Effective mass along ∇x from the ground state's density, in a square lattice with plane group p4

In the infinite continuum, H = −∇² + (∇²√ρ)/√ρ has ground state √ρ, where

ρ = 1 − 0.15 C₁ − 0.35 C₂ + 0.25 C₃
C₁ = cos x + cos y
C₂ = cos x cos y
C₃ = cos(2x + y) + cos(x − 2y)

For small k along ∇x the lowest band is φ|k|². Bound φ = m/m*, which is also a mean-field condensate's superfluid fraction at this density.

Bounds are rounded outwards (lower ones down, upper ones up). Percentages come from the printed numbers.

For periodic u, the state √ρ exp(iκ(x + u)) has energy κ²J, where J = ⟨ρ|∇(x + u)|²⟩ is a mean over the cell. The best u is exact to order κ², so φ = min J. Subdividing the cell proves 0.43 ≤ ρ ≤ 1.68, so φ ≥ 0.43. By Cauchy–Schwarz, any conserved current also gives a lower bound. A uniform one gives φ ≥ 1/⟨1/ρ⟩ ≥ 0.88, and straight streamlines (Leggett) the mean of each line's harmonic mean, φ ≥ 0.89. At fixed x, ρ averages to 1 − 0.15 cos x, so the best u(x) gives the harmonic mean of that, φ ≤ 0.989.

Any u has a residual r = ∇·ρ∇(x + u), and correcting it would lower J by exactly ⟨r (−∇·ρ∇)⁻¹ r⟩. Replacing ρ there by its extremes puts the minimum between J − R/0.43 and J − R/1.68, where R = ⟨r (−∇²)⁻¹ r⟩. These 20 waves are needed, with −∇²f = tf:

wave | t | mean square
f₁ = sin x | 1 | 1/2
f₂ = sin(x + y) | 2 | 1/2
f₃ = sin(x − y) | 2 | 1/2
f₄ = sin(2x + y) | 5 | 1/2
f₅ = sin(x − 2y) | 5 | 1/2
f₆ = sin y | 1 | 1/2
f₇ = sin 2x | 4 | 1/2
f₈ = sin 2y | 4 | 1/2
f₉ = sin(2x − y) | 5 | 1/2
f₁₀ = sin(x + 2y) | 5 | 1/2
f₁₁ = sin(2x + 2y) | 8 | 1/2
f₁₂ = sin(2x − 2y) | 8 | 1/2
f₁₃ = sin 3x | 9 | 1/2
f₁₄ = sin 3y | 9 | 1/2
f₁₅ = sin(3x + y) | 10 | 1/2
f₁₆ = sin(3x − y) | 10 | 1/2
f₁₇ = sin(x + 3y) | 10 | 1/2
f₁₈ = sin(3x + 2y) | 13 | 1/2
f₁₉ = sin(2x − 3y) | 13 | 1/2
f₂₀ = sin(4x + 2y) | 20 | 1/2

∇x·∇C₁ = −f₁, ∇x·∇C₂ = −0.5 f₂ − 0.5 f₃ and ∇x·∇C₃ = −2 f₄ − f₅. So u = 0 has r = 0.15 f₁ + 0.175 f₂ + 0.175 f₃ − 0.5 f₄ − 0.25 f₅ and R = 0.15²×(1/2)/1 + 0.175²×(1/2)/2 + 0.175²×(1/2)/2 + 0.5²×(1/2)/5 + 0.25²×(1/2)/5 ≈ 0.05781, giving 0.865 ≤ φ ≤ 0.966, which gains nothing from below. Next vary u in f₁, f₂, f₃ and f₄.

−∇·(C₁∇f₁) = (1/2) f₂ + (1/2) f₃ + f₇
−∇·(C₂∇f₁) = (1/2) f₄ + (1/2) f₉
−∇·(C₃∇f₁) = (1/2) f₂ + f₁₂ + (3/2) f₁₅
−∇·(C₁∇f₂) = (1/2) f₁ + (3/2) f₄ + (1/2) f₆ + (3/2) f₁₀
−∇·(C₂∇f₂) = (1/2) f₇ + (1/2) f₈ + f₁₁
−∇·(C₃∇f₂) = (1/2) f₁ + (1/2) f₉ + (3/2) f₁₄ + (5/2) f₁₈
−∇·(C₁∇f₃) = (1/2) f₁ + (3/2) f₅ − (1/2) f₆ + (3/2) f₉
−∇·(C₂∇f₃) = (1/2) f₇ − (1/2) f₈ + f₁₂
−∇·(C₃∇f₃) = −(1/2) f₆ − (1/2) f₁₀ + (3/2) f₁₃ + (5/2) f₁₉
−∇·(C₁∇f₄) = (3/2) f₂ + 2 f₇ + 3 f₁₁ + (7/2) f₁₅
−∇·(C₂∇f₄) = (1/2) f₁ + f₁₀ + (3/2) f₁₃ + 2 f₁₈
−∇·(C₃∇f₄) = (5/2) f₁₆ + (5/2) f₁₇ + 5 f₂₀

With coefficients c₁, c₂, c₃ and c₄, J = 1 − 0.15 c₁ − 0.175 c₂ − 0.175 c₃ + 0.5 c₄ + 0.5 c₁² + 0.05 c₁c₂ − 0.075 c₁c₃ − 0.175 c₁c₄ + c₂² − 0.225 c₂c₄ + c₃² + 2.5 c₄². Near its minimum, u = 0.14 f₁ + 0.07 f₂ + 0.09 f₃ − 0.09 f₄ has J ≈ 0.9522 and
r = −0.0025 f₁ + 0.00775 f₂ + 0.0055 f₃ − 0.00975 f₄ − 0.22975 f₅ + 0.00975 f₆ + 0.022 f₇ − 0.0035 f₈ + 0.036 f₉ − 0.0045 f₁₀ − 0.016 f₁₁ − 0.0035 f₁₂ − 0.081 f₁₃ − 0.02625 f₁₄ − 0.09975 f₁₅ + 0.05625 f₁₆ + 0.05625 f₁₇ − 0.10675 f₁₈ − 0.05625 f₁₉ + 0.1125 f₂₀.
Then R ≈ 0.00766 (its largest parts being 69% from f₅, 6.5% from f₁₅ and 5.7% from f₁₈), so 0.934 ≤ φ ≤ 0.948. The best u has the symmetry of ∇x·∇ρ, and all such waves up to a cutoff give:

symmetrized waves in u | J ≤ | φ ≥ | φ ≤ | width/(1 − φ) | time
10 with t ≤ 5 | 0.9467 | 0.9407 | 0.9452 | 8.0% | 9 ms
22 with t ≤ 13 | 0.94429 | 0.94325 | 0.94402 | 1.4% | 0.7 ms
50 with t ≤ 32 | 0.943834 | 0.943731 | 0.943808 | 0.14% | 0.9 ms
112 with t ≤ 72 | 0.94378288 | 0.94378217 | 0.94378270 | 0.00094% | 2 ms

So 1.05956593 ≤ m*/m ≤ 1.05956654. Second order in ρ − 1 gives 1 − 0.05781, which is provably too low, by about 2.8% of 1 − φ.

Changing the modulation gives:

ρ | second order | certified φ
1 − 0.075 C₁ − 0.175 C₂ + 0.125 C₃ | 0.9855 | [0.9859, 0.9860]
1 + 0.075 C₁ + 0.175 C₂ − 0.125 C₃ | 0.9855 | [0.9846, 0.9847]
1 − 0.35 C₂ + 0.25 C₃ | 0.9534 | [0.9489, 0.9490]
1 − 0.15 C₁ + 0.25 C₃ | 0.9575 | [0.9549, 0.9550]
1 − 0.15 C₁ − 0.35 C₂ | 0.9734 | [0.9697, 0.9698]